Contact forces on a line: energy bounds for ABCD with masses 6 : 1 : 1 : 2

Particles on a continuous line, at zero total momentum, have H = Σpᵢ²/2mᵢ − Σgᵢⱼ δ(xᵢ − xⱼ), with ħ = 1, masses m_A = 6, m_B = 1, m_C = 1 and m_D = 2, and couplings g_AB = 4, g_AC = 0, g_AD = 1, g_BC = 3, g_BD = 2 and g_CD = 0. Bound the bottom E of the spectrum of ABCD, and test its stability.

Bounds given as decimals are rounded outwards (lower ones down, upper ones up), and decimal values of ε down. Percentages come from the printed numbers.

Pairs. If the kinetic energy is shared out as Σaᵢⱼpᵢⱼ², with pᵢⱼ conjugate to xᵢ − xⱼ, each attractive pair contributes at least −g²/4a. With μ the reduced mass, the naive a = 1/(6μ) drops the pairs' overall motion, and Hall and Post's a = (mᵢ + mⱼ)/(2μΣm) does not. Their optimized version also mixes spectators' momenta into each pᵢⱼ (particles are numbered alphabetically). Percentages are gaps to the best upper bound, relative to its size.
The attractive pairs AB, AD, BC and BD get a = (7/36, 1/9, 1/3, 1/4) and E ≥ −144/7 − 9/4 − 27/4 − 4 = −235/7 (141%), or a = (49/120, 4/15, 1/5, 9/40) and E ≥ −480/49 − 15/16 − 45/4 − 40/9 ≥ −26.43 (89%). With p₁₂ = (p₁ − p₂)/2 + (9/61)p₃ + (14/61)p₄, p₁₄ = (p₁ − p₄)/2 + (29/91)p₂ + (53/182)p₃, p₂₃ = (p₂ − p₃)/2 + (77/233)p₁ + (149/466)p₄ and p₂₄ = (p₂ − p₄)/2 + (15/119)p₁ + (5/34)p₃, the shares can be a = (0.5080, 0.1593, 0.7423, 0.3485), rounded down, and E ≥ −15.35 (10%).

Orderings. Cut space into the orderings of the particles, and split each contact's g into shares y and y′ for the two orderings that meet there. In one ordering, give the particles numbers u that step up by y from left to right. Completing the squares |∂ᵢΨ + 2mᵢuᵢΨ|², with Σmu shifted to 0, absorbs those shares and leaves the energy ε = −2[Σmu² − (Σmu)²/Σm], so E ≥ min ε. One choice is y = g/2. Another is Barta's, 2mᵢuᵢ = −∂ᵢ ln ψ for ψ = exp(−Σκᵢⱼ|xᵢ − xⱼ|) with κ = μg, and then ε is ψ's local energy. Mirror images are counted together.
Here κ = 24/7 (AB), 0 (AC), 3/2 (AD), 3/2 (BC), 4/3 (BD) and 0 (CD).
ordering | ε for y = g/2 | 2mu from ψ | its ε
ABCD | −201/4 | −69/14, 25/42, 3/2, 17/6 | −16/3
ABDC | −189/5 | −69/14, 25/42, 17/6, 3/2 | −16/3
ACBD | −421/20 | −69/14, −3/2, 151/42, 17/6 | −244/21
ACDB | −9/5 | −69/14, −3/2, 1/6, 263/42 | −478/21
ADBC | −349/20 | −69/14, 1/6, 137/42, 3/2 | −178/21
ADCB | −141/20 | −69/14, 1/6, −3/2, 263/42 | −478/21
BACD | −36/5 | −263/42, 27/14, 3/2, 17/6 | −484/21
BADC | −189/20 | −263/42, 27/14, 17/6, 3/2 | −484/21
BCAD | −109/20 | −263/42, 3/2, 27/14, 17/6 | −484/21
BDAC | −17/4 | −263/42, −1/6, 69/14, 3/2 | −478/21
CABD | −156/5 | −3/2, −69/14, 151/42, 17/6 | −244/21
CBAD | −589/20 | −3/2, −137/42, 27/14, 17/6 | −184/21
Halving is limited by ABCD, where u = (0, 2, 7/2, 7/2) and E ≥ −2[163/4 − (25/2)²/10] = −201/4 (260%). Barta's choice is limited by BACD, and gives E ≥ −484/21 (65%).

Best shares. Maximizing min ε, with y + y′ ≥ g at each contact, is a convex problem, whose solution is rounded here. The last column compares its multipliers with the orderings' probabilities in the best one-term trial state, each rounded so that they add up to 1.
ordering | y | ε | probability
ABCD | 1.48, 0.47, −0.22 | −14.47 | 0.047 / 0.062
ABDC | 1.54, 0.17, 0.22 | −14.40 | 0.078 / 0.100
ACBD | −0.5, 2.53, −0.43 | −14.51 | 0.041 / 0.046
ACDB | −0.34, 0.71, 2.43 | −14.42 | 0.037 / 0.029
ADBC | 0.4, 1.83, −0.06 | −14.60 | 0.077 / 0.093
ADCB | 0.48, −0.71, 3.06 | −14.52 | 0.051 / 0.036
BACD | 2.52, 0.62, −0.07 | −14.56 | 0.079 / 0.070
BADC | 2.46, 0.62, 0.07 | −14.54 | 0.135 / 0.113
BCAD | 3.15, −0.62, 0.52 | −14.51 | 0.089 / 0.065
BDAC | 2.43, 0.38, 0.34 | −14.52 | 0.108 / 0.085
CABD | 0.5, 2.03, −0.43 | −14.51 | 0.119 / 0.134
CBAD | −0.15, 1.97, 0.6 | −14.49 | 0.139 / 0.167
So E ≥ −14.60, and with six decimals in y, E ≥ −14.51 (4.0%, 0.1 s).

Upper bounds. The state exp(−Σ c × gap between neighbours) is continuous if each rate c depends only on the two groups that the gap separates, and an ordering then has weight Π1/c, as does its mirror image.
Barta's ψ has c = 69/14 (A|BCD), 263/42 (B|ACD), 3/2 (C|ABD), 17/6 (D|ABC), 13/3 (AB|CD), 45/7 (AC|BD) and 100/21 (AD|BC), and the weighted mean of its ε gives E ≤ −13.01. Rates (6.1, 5.4, 2.1, 3.4, 5, 6.7, 5.4) give −13.72, and a sum of six such terms gives −13.95 (4.2 s).

Result. The same method bounds the fragments, whose energies are the break-up thresholds. For the whole cluster, −14.51 ≤ E ≤ −13.95. The thresholds obey E(ABD) ≥ −11.16, E(ABC) ≥ −10.11, E(CD) + E(AB) ≥ −6.86 and E(BCD) ≥ −3.93, and the rest are no lower than the last, so ABCD is stable by at least 2.7.